An image state above a polarizable sheet

A sheet with screening length r₀ = 200 gives v = 0.25/z − 0.25∫₀^∞ e^(−t) dt/(z + 100t). In atomic units H = −½ d²/dz² + V on the continuum z > 0, with a hard wall at 0 and V = −v. Enclose E, the lowest level.

Bounds are rounded outwards (lower ones down, upper ones up), and coefficients so as to raise the parabola. Gaps and percentages come from the printed numbers.

Near 0, v ≈ 0.25/z − 0.0025 ln(56.15/z), and far out v ≈ 25/z² − 5000/z³. Since V ≥ −0.25/z, the Coulomb level with no nodes, n = 1, gives E ≥ −0.25²/(2·1²) = −1/32. V is concave in z², so it lies below the parabola −0.03146 + 0.0001151z² that touches at z = 10. Its frequency is ω = √0.0002302, so E ≤ −0.03146 + 1.5ω ≤ −0.0087.

The positive function ψ = z (z + 12)^(−0.324) exp(−0.223z) has
  Hψ/ψ = V − 0.0248645 + 0.25/z − 0.099252/(z + 12) − 0.214488/(z + 12)².
Interval arithmetic shows that this exceeds −0.0251 everywhere, so by Barta's theorem E does too.
Some values, each from the unrounded v:
z | z·v | V | parabola | Hψ/ψ
0.2 | 0.247 | −1.24 | −0.0315 | −0.0203
0.6 | 0.243 | −0.405 | −0.0314 | −0.0227
2 | 0.233 | −0.116 | −0.0310 | −0.0245
3 | 0.227 | −0.0757 | −0.0304 | −0.0248
5 | 0.218 | −0.0435 | −0.0286 | −0.0250
6 | 0.213 | −0.0356 | −0.0273 | −0.0249
9 | 0.203 | −0.0225 | −0.0221 | −0.0248
20 | 0.175 | −0.00877 | 0.0146 | −0.0244
30 | 0.158 | −0.00528 | 0.0721 | −0.0243

Temple's E ≥ ⟨H⟩ − variance/(ρ − ⟨H⟩) needs a floor ρ under all but one level. Counting nodes in a staircase below V gives ρ = −0.0044. The trial φ = z exp(−0.25z) has Hφ = z (−0.03125)exp(−0.25z) + (V + 0.25/z)φ, so ⟨H⟩ ≈ 0.03125 − 0.05599 = −0.02474, the first term being kinetic, with variance 1.90e-6. Subtracting 1.90e-6/0.0203 gives E ≥ −0.02484.

Lehmann's and Ritz's bounds from z (1 + (α − 0.25)z)exp(−αz), with a geometric sequence of α chosen afresh in each row. The moments (uncertified) are Ritz's, and the variance is that of the mixture with the highest Temple bound. Gaps are relative to the binding at the best upper bound.
functions | first α | ratio | ⟨z⟩ | ⟨v⟩ | variance | lower | upper | gap/binding | seconds, given the α
1 | 0.25 | – | 6.00 | 0.0560 | 1.9e-6 | −0.024831 | −0.024737 | 0.0038 | 0.01
2 | 0.24 | 1.3 | 6.25 | 0.0539 | 6.5e-8 | −0.0247815 | −0.0247782 | 1.3e-4 | 0.01
3 | 0.17 | 1.5 | 6.25 | 0.0538 | 3.8e-8 | −0.0247799 | −0.0247784 | 6.1e-5 | 0.02
5 | 0.2 | 1.3 | 6.26 | 0.0538 | 5.6e-9 | −0.02477885 | −0.02477864 | 8.5e-6 | 0.02
8 | 0.2 | 1.3 | 6.26 | 0.0538 | 1.0e-9 | −0.024778663 | −0.024778647 | 6.5e-7 | 0.03

So −0.024778663 ≤ E ≤ −0.024778647. Half of the variance comes from z < 2.5 with one function, and from z < 23 with 8. Relative to the binding energy, the earlier lower bounds fall short of the best upper one by 26% (Coulomb) and 1.3% (Barta). The state is bound by about 674 meV, 0.33 nm above the wall on average.

Some low levels:
level | lower | upper
1 | −0.024779 | −0.024778
2 | −0.004229 | −0.004228
3 | −0.001197 | −0.001196
4 | −0.000409 | −0.000408
The first two levels' upper bounds give binding energies in the ratio 5.9, against 4 for 1/z.